Lowest level of an undecomino with free and attractive walls

A · · ·
B C D ·
E F G H
I · J K

In the union of these 11 unit squares, a particle has the energy ∫|∇ψ|² + ∮αψ², so that ∂ψ/∂n + αψ = 0 on the boundary. Here α = −1 along the right of D; and α = 0 (free, or Neumann) on every other wall. Bound the lowest eigenvalue λ, in the continuum. How does λ respond to a change of one wall?

Bounds are rounded outwards (lower ones down, upper ones up). Gaps come from the printed bounds.

A constant ψ gives λ ≤ (−1×1)/11 = −1/11. Along a straight run of squares, the energy per unit probability is at least the lowest level of an interval with the same length and end coefficients.

direction | runs | length | α at the ends | level ≥
along x | A, I | 1 | 0, 0 | 0
along x | BCD | 3 | −1, 0 | −1.010
along x | EFGH | 4 | 0, 0 | 0
along x | JK | 2 | 0, 0 | 0
along y | ABEI | 4 | 0, 0 | 0
along y | CF, HK | 2 | 0, 0 | 0
along y | DGJ | 3 | 0, 0 | 0

No square's two runs are cheaper than B's, so slicing gives λ ≥ −1.01.

From above, try a piecewise bilinear ψ with these corner values:

 4  4  ·  ·  ·
 4  5  8 20  ·
 4  5  8 11  7
 4  5  6  6  7
 4  4  6  6  6

Summed over A to K, ∫|∇ψ|² = (4 + 6 + 54 + 540 + 6 + 34 + 96 + 76 + 4 + 0 + 4)/6 = 412/3 and ∫ψ² = (652 + 732 + 1548 + 5220 + 732 + 1312 + 2208 + 2194 + 652 + 1296 + 1408)/36 = 8977/18. The integral of ψ² is 247 where α = −1. So λ ≤ −42/191 ≤ −0.2198.

Hersch's method gives each shared edge its own number p, and adds p∫ψ² over that edge to the energy on one side and −p∫ψ² on the other, which changes nothing in total. Each square then separates into intervals with these Robin coefficients at their ends (α at walls), and λ is at least the lowest square's level. The table gives each interval's two coefficients and its ground state, with rounded constants and coordinates measured within the square, and adds up the exact levels, each rounded down.

square | x ends: ground state | y ends: ground state | level ≥
A | (0, 0): 1 | (−0.32, 0): cosh(0.598(1−y)) | −0.358
B | (0, −0.57): cosh(0.835x) | (0.04, 0.32): cos(0.576y − 0.069) | −0.697 + 0.332 = −0.365
C | (0.57, −0.71): cosh(0.755x + 0.98) | (0.22, 0): cos(0.453(1−y)) | −0.571 + 0.204 = −0.367
D | (0.71, −1): cosh(1.05x + 0.82) | (0.99, 0): cos(0.857(1−y)) | −1.100 + 0.734 = −0.366
E | (0, −0.5): cosh(0.772x) | (0.32, −0.04): cos(0.494y − 0.57) | −0.596 + 0.244 = −0.352
F | (0.5, −0.42): sinh(0.356x + 0.89) | (0, −0.22): cosh(0.487y) | −0.127 − 0.238 = −0.365
G | (0.42, 0.53): cos(0.937x − 0.42) | (0.34, −0.99): cosh(1.11y + 0.32) | 0.877 − 1.235 = −0.358
H | (−0.53, 0): cosh(0.799(1−x)) | (0.31, 0): cos(0.530(1−y)) | −0.639 + 0.280 = −0.359
I | (0, 0): 1 | (0, −0.32): cosh(0.598y) | −0.358
J | (0, 0.02): cos(0.141x) | (0, −0.34): cosh(0.618y) | 0.019 − 0.383 = −0.364
K | (−0.02, 0): cosh(0.142(1−x)) | (0, −0.31): cosh(0.587y) | −0.021 − 0.345 = −0.366

Hence λ ≥ −0.367, set by C. Subdividing tightens this. Each row below uses the optimal p on its grid for the lower bound, and Rayleigh–Ritz with piecewise biquadratic functions for the upper one. Graded parts grow as 1:3:5:… from both ends.

parts per side | numbers p | functions | lower | upper | gap/(−upper) | time
1 | 13 | 63 | −0.363 | −0.296 | 23% | 7 ms
2 equal | 70 | 213 | −0.333 | −0.304 | 9.5% | 20 ms
4 graded | 316 | 777 | −0.3168 | −0.3090 | 2.5% | 40 ms
8 graded | 1336 | 2961 | −0.3119 | −0.3098 | 0.68% | 0.1 s
16 graded | 5488 | 11553 | −0.31047 | −0.30994 | 0.17% | 0.5 s

With a single wall changed, the same two methods give these enclosures of λ, for six of the twelve walls.

wall | α | lower | upper
left of J | 0 → ∞ | −0.2184 | −0.2128
right of HK | 0 → ∞ | −0.2093 | −0.2079
right of I | 0 → ∞ | −0.2827 | −0.2798
bottom of JK | 0 → ∞ | −0.2337 | −0.2324
top of H | 0 → ∞ | −0.0791 | −0.0575
bottom of I | 0 → ∞ | −0.2970 | −0.2960